Casimir inequalities for the spin-(½, 5/2) Heisenberg two-leg ladder

Each cell n ∈ ℤ has spins aₙ and bₙ of lengths ½ and 5/2 (ħ = 1), and

H = Σₙ [4 (aₙ·aₙ₊₁ + bₙ·bₙ₊₁) + 3 aₙ·bₙ].

Bound the ground-state energy per cell, e, in exact rationals by adding angular momenta.

Bounds and percentage ranges are rounded outwards (lower ends down, upper ends up), but a fraction's decimal after ≈ is rounded to the nearest. The gap and percentages come from the printed bounds.

Averaged over n, let x = ⟨aₙ·aₙ₊₁⟩, y = ⟨bₙ·bₙ₊₁⟩ and z = ⟨aₙ·bₙ⟩, so that e = 4x + 4y + 3z. A block here is two groups of spins, with one coupling inside each and one between them. The pairs in a group of total length A add up to [A(A + 1) − Σs(s + 1)]/2, and groups of lengths A ≥ B have a scalar product in [−B(A + 1), AB]. A block's lowest level is a linear inequality on the means, and a linear program combines these.

Single bonds give x ≥ −3/4, y ≥ −35/4 and z ≥ −7/4, so e ≥ −3 − 35 − 21/4 = −173/4 = −43.25.

Blocks of three spins:
- a₂·(a₁ + a₃) ≥ −½×(1 + 1), so x ≥ −1/2 (the last optimum had −3/4).
- a₁·(b₁ + a₂) ≥ −½×(3 + 1), so x + z ≥ −2 (was −5/2).
- b₂·(b₁ + b₃) ≥ −5/2×(5 + 1), so y ≥ −15/2 (was −35/4).
Then e = x + 3(x + z) + 4y ≥ −1/2 − 6 − 30 = −73/2 = −36.5. An optimal point is x = −1/2, y = −15/2, z = −3/2.

Blocks of four spins:
- a₂·(a₁ + b₂ + a₃) ≥ −½×(7/2 + 1), so 2x + z ≥ −9/4 (was −5/2).
- b₂·(b₁ + a₂ + b₃) ≥ −5/2×(11/2 + 1), so 2y + z ≥ −65/4 (was −33/2).
Then e = 2x + (2x + z) + 2(2y + z) ≥ −1 − 9/4 − 65/2 = −143/4 = −35.75. An optimal point is x = −1/2, y = −15/2, z = −5/4. Such blocks of five or six gain nothing in x, y and z alone.

All two-group blocks of up to six among seven consecutive spins (ordered a₁, b₁, a₂, …), with 10 unknowns, stay at −143/4.

From above, take products of blocks in which two groups at full length are coupled to their least total spin. The projection theorem gives the moments, and a bond between blocks has their product. Periods of 1, 2, 3 and 4 cells were searched.
- Single spins, repeated every two cells: point a₁, b₂ up and b₁, a₂ down. Then x = −1/4, y = −25/4 and z = −5/4, so e ≤ −119/4 = −29.75.
- Pairs: nothing lower was found.
- Up to five spins, repeated every four cells: couple b₂ + a₃ + b₄ (spin 11/2) with b₃ to total spin 3, pointing up, so that, for example, ⟨a₃·b₃⟩ = −65/44, ⟨b₂·b₃⟩ = −325/44, ⟨aᶻ₃⟩ = 39/88, ⟨bᶻ₂⟩ = 195/88 and ⟨bᶻ₃⟩ = −15/8; point a₁ up and b₁, a₂, a₄ down. Then x = (−2×1/4 − 2×39/176)/4 = −83/352, y = (−2×975/176 − 2×325/44)/4 = −2275/352 and z = (−5/4 − 2×195/176 − 65/44)/4 = −435/352, so e ≤ −10737/352 ≈ −30.5028.

Numerically, locally translation-invariant density matrices on 7 spins certify e ≥ −35.098 (4 s for the best cluster tried), and a matrix-product state of bond dimension 32 certifies e ≤ −33.931 (1 s). The gap between the rational bounds −143/4 and −10737/352 is 5.25, about 15% of |e| ≈ 33.931. By the numerical bounds, the rational lower bound's own error is 12 to 35% of that gap.

The matrix-product state has x = −0.334, y = −7.076 and z = −1.430 (uncertified). Its excess over −143/4, which includes its own error, is the sum of each inequality's slack times its multiplier:

inequality | slack | multiplier | product
x ≥ −1/2 | 0.166 | 2 | 0.332
2x + z ≥ −9/4 | 0.152 | 1 | 0.152
2y + z ≥ −65/4 | 0.668 | 2 | 1.336

These products, from the rounded means, add up to 1.820.

With coupling J on the z bonds, e = 4x + 4y + Jz. The inequalities above give:

J | optimal x, y, z | e ≥
0 to 4 | −1/2, −15/2, −5/4 | −32 − (5/4)J
4 to 16 | −1/4, −29/4, −7/4 | −30 − (7/4)J